Completing the square for a quadratic-plus-sextic potential on the line

(a) A particle on the line has H = −d²/dx² + V with V = x⁶/4 + 9x² (ħ²/2m = 1). E₀ is its lowest energy. Bound E₀ from below by factorizing H, and from above by a trial state.
(b) E₀ is its lowest energy among odd states. The rest is as in (a).

Bounds are rounded outwards (lower ones down, upper ones up). Gaps, and the percentages by which bounds miss, come from the rounded numbers as printed.

(a) The ground state has no node, so work among even states. By symmetry all formulas are written for x > 0.

For real W(x), integrating ‖ψ′ + Wψ‖² by parts gives H = A†A + U, with A = d/dx + W and U = V + W′ − W² (W(0) = 0 leaves no boundary term). As A†A ≥ 0, E₀ ≥ inf U, and a number lies under U if the difference can be written with no negative term.

With W = ax, U = x⁶/4 + (9 − a²)x² + a, and inf U is largest near a = 3.00. For W = 3x,
  W′ = 3 and W² = 9x²
  U = x⁶/4 + 3
  U − 3 = x⁶/4 ≥ 0
so E₀ ≥ 3.

Upper bound. The mean energy of any trial state is at least E₀. The state ψ = e^(−ax²/2) has ⟨xⁿ⁺²⟩/⟨xⁿ⟩ = (n + 1)/(2a), and kinetic energy a/2. So ⟨H⟩ = a/2 + 15/(32a³) + 9/(2a), which has a minimum near a = 3.05, and a = 49/16 gives E₀ ≤ 49/32 + 1920/117649 + 72/49 < 3.01696.

So 3.00000 ≤ E₀ ≤ 3.01696, a gap of 0.56% of the zero-point energy. Numerically (uncertified) E₀ ≈ 3.016667. On the same scale the lower bound misses it by 0.55%, and the upper by 0.0097%. In the numerical state, ⟨A†A⟩ makes up 4% of E₀ − 3 and ⟨U − 3⟩ the other 96%.

(b) Writing ψ = xf(|x|) makes f a radial function in 3 dimensions, with ∇²f = f″ + 2f′/x and weight x². Below, x stands for |x|.

For real W(x), integrating ‖f′ + Wf‖² by parts gives H = A†A + U, with A = d/dx + W and U = V + div W − W², where div W = W′ + 2W/x (it is enough to treat f that vanish near x = 0).

With W = ax, U = x⁶/4 + (9 − a²)x² + 3a, and inf U is largest near a = 3.03. For W = 61x/20,
  div W = 183/20 and W² = 3721x²/400
  U = x⁶/4 − 121x²/400 + 183/20
  U − 451/50 = x⁶/4 − 121x²/400 + 13/100 = (x² − 3/5)²(x²/4 + 311/1600) + (169/1600)(x² − 49/65)² ≥ 0
so E₀ ≥ 451/50 = 9.02.

Upper bound. The state f = e^(−ax²/2) has ⟨xⁿ⁺²⟩/⟨xⁿ⟩ = (n + 3)/(2a), and kinetic energy 3a/2. So ⟨H⟩ = 3a/2 + 105/(32a³) + 27/(2a), which has a minimum near a = 3.11, and a = 25/8 gives E₀ ≤ 75/16 + 336/3125 + 108/25 < 9.1151.

So 9.0200 ≤ E₀ ≤ 9.1151, a gap of 1.0% of the height above the bottom of the well. Numerically (uncertified) E₀ ≈ 9.11278. On the same scale the lower bound misses it by 1.0%, and the upper by 0.025%. In the numerical state, ⟨A†A⟩ makes up 4% of E₀ − 451/50 and ⟨U − 451/50⟩ the other 96%.